Handy–Bessis bounds for the potential −0.5/r + 2r + r² (three dimensions, ℓ = 2)

A particle in three dimensions has H = ½p² + V(r), with V = −0.5/r + 2r + r² and ħ = m = 1. Its angular momentum is ℓ = 2. Bound the lowest level of this sector, E₀.

Bounds, including derived ones, are rounded outwards (lower ones down, upper ones up). Widths and widening factors come from the printed numbers, and keep two significant digits.

The reduced radial function u obeys −0.5u″ + Uu = Eu, with U = 3r⁻² − 0.5r⁻¹ + 2r + r², and vanishes at the origin like r³. The lowest state has no node, so μₜ = ∫rᵗ Gu dr, with G = r³, are the moments of a positive measure. For a test function Gh, (H − E)Gh = GR with
  R = −0.5h″ − 3r⁻¹h′ + (r² + 2r − 0.5r⁻¹ − E)h.
At E = E₀, ∫GRu dr = 0. Taking h = rᵗ gives
  μₜ₊₂ + 2μₜ₊₁ − Eμₜ − 0.5μₜ₋₁ − 0.5t(t + 5)μₜ₋₂ = 0
With μ₀ = 1, in terms of E, μ₁ and μ₋₁,
  μ₂ = E − 2μ₁ + 0.5μ₋₁
  μ₃ = 0.5 − 2E + 4μ₁ + Eμ₁ + 2μ₋₁
  μ₄ = 6 + 4E + E² − 7.5μ₁ − 4Eμ₁ − 4μ₋₁ + 0.5Eμ₋₁
  μ₅ = −12 − 7E − 4E² + 26μ₁ + 12Eμ₁ + E²μ₁ + 8.25μ₋₁ + Eμ₋₁

Their Hankel matrix must be positive, also when weighted by r⁻¹. For instance,
  μ₂ − μ₁² = E − 2μ₁ + 0.5μ₋₁ − μ₁² ≥ 0
  μ₁μ₃ − μ₂² = −E² + 0.5μ₁ + 2Eμ₁ − Eμ₋₁ + Eμ₁² + 4μ₁μ₋₁ − 0.25μ₋₁² ≥ 0
Where that fails, some h has R > 0, which the integral above forbids at E₀. At E = 7,
  h = r⁴ − 11r³ + 46r² − 86.4r + 61.65
  h′ = 4r³ − 33r² + 92r − 86.4
  h″ = 12r² − 66r + 92
  R = r⁶ − 9r⁵ + 17r⁴ + 82.1r³ − 445.65r² + 837.1r − 710.35 + 228.375r⁻¹
R is positive for r > 0, with minimum 0.12 at r ≈ 2.17. As h > 0 too, the local energy E + R/h exceeds E, and E₀ > 7 (Barta).
At E = 7.6,
  h = r⁶ − 13r⁵ + 67r⁴ − 168r³ + 192r² − 43.1r − 58.76
  h′ = 6r⁵ − 65r⁴ + 268r³ − 504r² + 384r − 43.1
  h″ = 30r⁴ − 260r³ + 804r² − 1008r + 384
  R = r⁸ − 11r⁷ + 33.4r⁶ + 64.3r⁵ − 679.7r⁴ + 1909.2r³ − 2726.16r² + 2130.04r − 875.874 + 158.68r⁻¹
R is positive for r > 0, with minimum 0.027 at r ≈ 2.33. Here h changes sign at r ≈ 2.31. Kept only where h < 0, so that hR < 0, the test function is a trial state of energy below E, so E₀ < 7.6.
The table has the best bounds found as more moments are used, each with an exactly checked h. Diagonalization guides the search for E. The interval's width is relative to the first excitation energy in this sector, E₁ − E₀ ≈ 3.53.

moments up to | matrix size | E₀ | width | seconds
r² | 2 | none | — | 0.01
r⁴ | 3 | ≥ 5.8 | — | 0.02
r⁶ | 4 | [7.12, 10.9] | 1.1 | 0.04
r⁸ | 5 | [7.12, 7.55] | 0.12 | 0.05
r¹⁰ | 6 | [7.30, 7.394] | 0.027 | 0.05
r¹² | 7 | [7.3639, 7.382] | 0.0051 | 0.05
r¹⁴ | 8 | [7.3649, 7.3687] | 0.0011 | 0.06
r¹⁶ | 9 | [7.36659, 7.36699] | 1.1×10⁻⁴ | 0.06
r²⁰ | 11 | [7.366877, 7.366893] | 4.5×10⁻⁶ | 0.1
r²⁴ | 13 | [7.36688389, 7.36688435] | 1.3×10⁻⁷ | 0.1

With moments up to r¹⁰: leaving out the matrix weighted by r⁻¹ widens the interval to [1.5, 13.2], by a factor of 120. Any positive factor may multiply both the measure and the test function, which changes the recursion. With moments up to r¹⁰, and factors scaled to the diagonalized state's size:

factor | E₀ | width
exp(−r) | [7.361, 7.383] | 0.0062
exp(−3r) | [7.3658, 7.374] | 0.0023
exp(−7r) | [7.354, 7.392] | 0.011
exp(−0.4r²) | [7.36671, 7.3687] | 5.6×10⁻⁴
exp(−r²) | ≤ 7.366897 | —
exp(−2r²) | ≤ 7.42 | —

With the factor exp(−0.4r²),
  R = −0.5h″ + (0.8r − 3r⁻¹)h′ + (0.68r² + 2r + 2.8 − 0.5r⁻¹ − E)h
  0.68μₜ₊₂ + 2μₜ₊₁ + [0.4(2t + 7) − E]μₜ − 0.5μₜ₋₁ − 0.5t(t + 5)μₜ₋₂ = 0
At E = 7.35,
  h = r⁶ + 30r⁵ − 370r⁴ + 1440r³ − 1970r² − 660r + 2828.5
  h′ = 6r⁵ + 150r⁴ − 1480r³ + 4320r² − 3940r − 660
  h″ = 30r⁴ + 600r³ − 4440r² + 8640r − 3940
  R = 0.68r⁸ + 22.4r⁷ − 191.35r⁶ + 222.2r⁵ + 1991.9r⁴ − 8049.8r³ + 12354.88r² − 8163r + 1250.325 + 565.75r⁻¹
R is positive for r > 0, with minimum 0.78 at r ≈ 1.10. Also h > 0, so E₀ > 7.35.
At E = 7.373,
  h = r⁶ − 16r⁵ + 102r⁴ − 315.8r³ + 433r² − 53.5r − 314.16
  h′ = 6r⁵ − 80r⁴ + 408r³ − 947.4r² + 866r − 53.5
  h″ = 30r⁴ − 320r³ + 1224r² − 1894.8r + 866
  R = 0.68r⁸ − 8.88r⁷ + 37.587r⁶ − 2.076r⁵ − 502.206r⁴ + 1864.8534r³ − 3286.0378r² + 3146.6355r − 1567.59632 + 317.58r⁻¹
R is positive for r > 0, with minimum 0.030 at r ≈ 1.47. Here h changes sign at r ≈ 3.11, so E₀ < 7.373.

moments up to | E₀ with this factor | width | seconds
r² | none | — | 0.01
r⁴ | [7.20, 9.6] | 0.68 | 0.03
r⁶ | [7.24, 7.48] | 0.068 | 0.03
r⁸ | [7.355, 7.3714] | 0.0046 | 0.03
r¹⁰ | [7.36671, 7.3687] | 5.6×10⁻⁴ | 0.04
r¹² | [7.36678, 7.36695] | 4.8×10⁻⁵ | 0.04
r¹⁴ | [7.3668804, 7.3668862] | 1.6×10⁻⁶ | 0.05
r¹⁶ | [7.36688398, 7.3668847] | 2.0×10⁻⁷ | 0.07

Together, these bounds put E₀ in [7.36688398, 7.36688435]. E₀ is concave in the coefficient of r² in V, with slope ⟨r²⟩. The same method gives E₀ ≥ 7.1805076 at 0.9 and E₀ ≥ 7.5473667 at 1.1. The chords to E₀ ≤ 7.36688435 at 1 put ⟨r²⟩ in [1.804, 1.864], and diagonalization gives 1.833.

Perturbation theory about the Coulomb potential −9/r, whose lowest state is r³ exp(−3r), multiplies that state by 1 + h₁ + h₂ + …, with
  h₁ = (51r − 10r² − 2r³)/18
  h₂ = (104125r² − 44710r³ − 3555r⁴ + 1908r⁵ + 180r⁶)/29160
Its partial sums, of the terms as rounded, compare with the best bounds on E₀ as follows.

order | energy term | sum | (sum − nearer bound)/(E₁ − E₀)
0 and 1 | 71/9 ≈ 7.889 | 7.889 | 0.15
2 | −5321/5832 ≈ −0.912 | 6.977 | −0.11
3 | ≈ 0.689 | 7.666 | 0.085
4 | ≈ −0.643 | 7.023 | −0.097
5 | ≈ 1.486 | 8.509 | 0.32
6 | ≈ −7.617 | 0.892 | −1.8

Let E* be the lowest level for ℓ = 3. With test functions r⁴ exp(−0.4r²) h,
  R = −0.5h″ + (0.8r − 4r⁻¹)h′ + (0.68r² + 2r + 3.6 − 0.5r⁻¹ − E)h
  0.68μₜ₊₂ + 2μₜ₊₁ + [0.4(2t + 9) − E]μₜ − 0.5μₜ₋₁ − 0.5t(t + 7)μₜ₋₂ = 0
  μ₂ = (−180 + 50E − 100μ₁ + 25μ₋₁)/34
  μ₃ = (9425 − 2500E + 1260μ₁ + 850Eμ₁ + 2150μ₋₁)/578
  μ₄ = (56600 − 62000E + 21250E² + 165225μ₁ − 85000Eμ₁ − 162750μ₋₁ + 10625Eμ₋₁)/9826
At E = 9.13,
  h = r⁴ − 20r³ + 160r² − 510r + 566
  h′ = 4r³ − 60r² + 320r − 510
  h″ = 12r² − 120r + 320
  R = 0.68r⁶ − 11.6r⁵ + 66.47r⁴ + 35.3r³ − 1275.92r² + 3764.3r − 4314.98 + 1757r⁻¹
R is positive for r > 0, with minimum 0.75 at r ≈ 1.24. Also h > 0, so E* > 9.13.
At E = 9.5,
  h = r⁴ − 7r³ + 14r² + r − 20.15
  h′ = 4r³ − 21r² + 28r + 1
  h″ = 12r² − 42r + 28
  R = 0.68r⁶ − 2.76r⁵ − 7.18r⁴ + 52.68r³ − 90.402r² + 52.6r − 7.615 + 6.075r⁻¹
R is positive for r > 0, with minimum 0.10 at r ≈ 1.59. Here h changes sign at r ≈ 2.71, so E* < 9.5.
Moments up to r¹⁶ put E* in [9.27454018, 9.2745412], and E* − E₀ in [1.90765583, 1.90765722].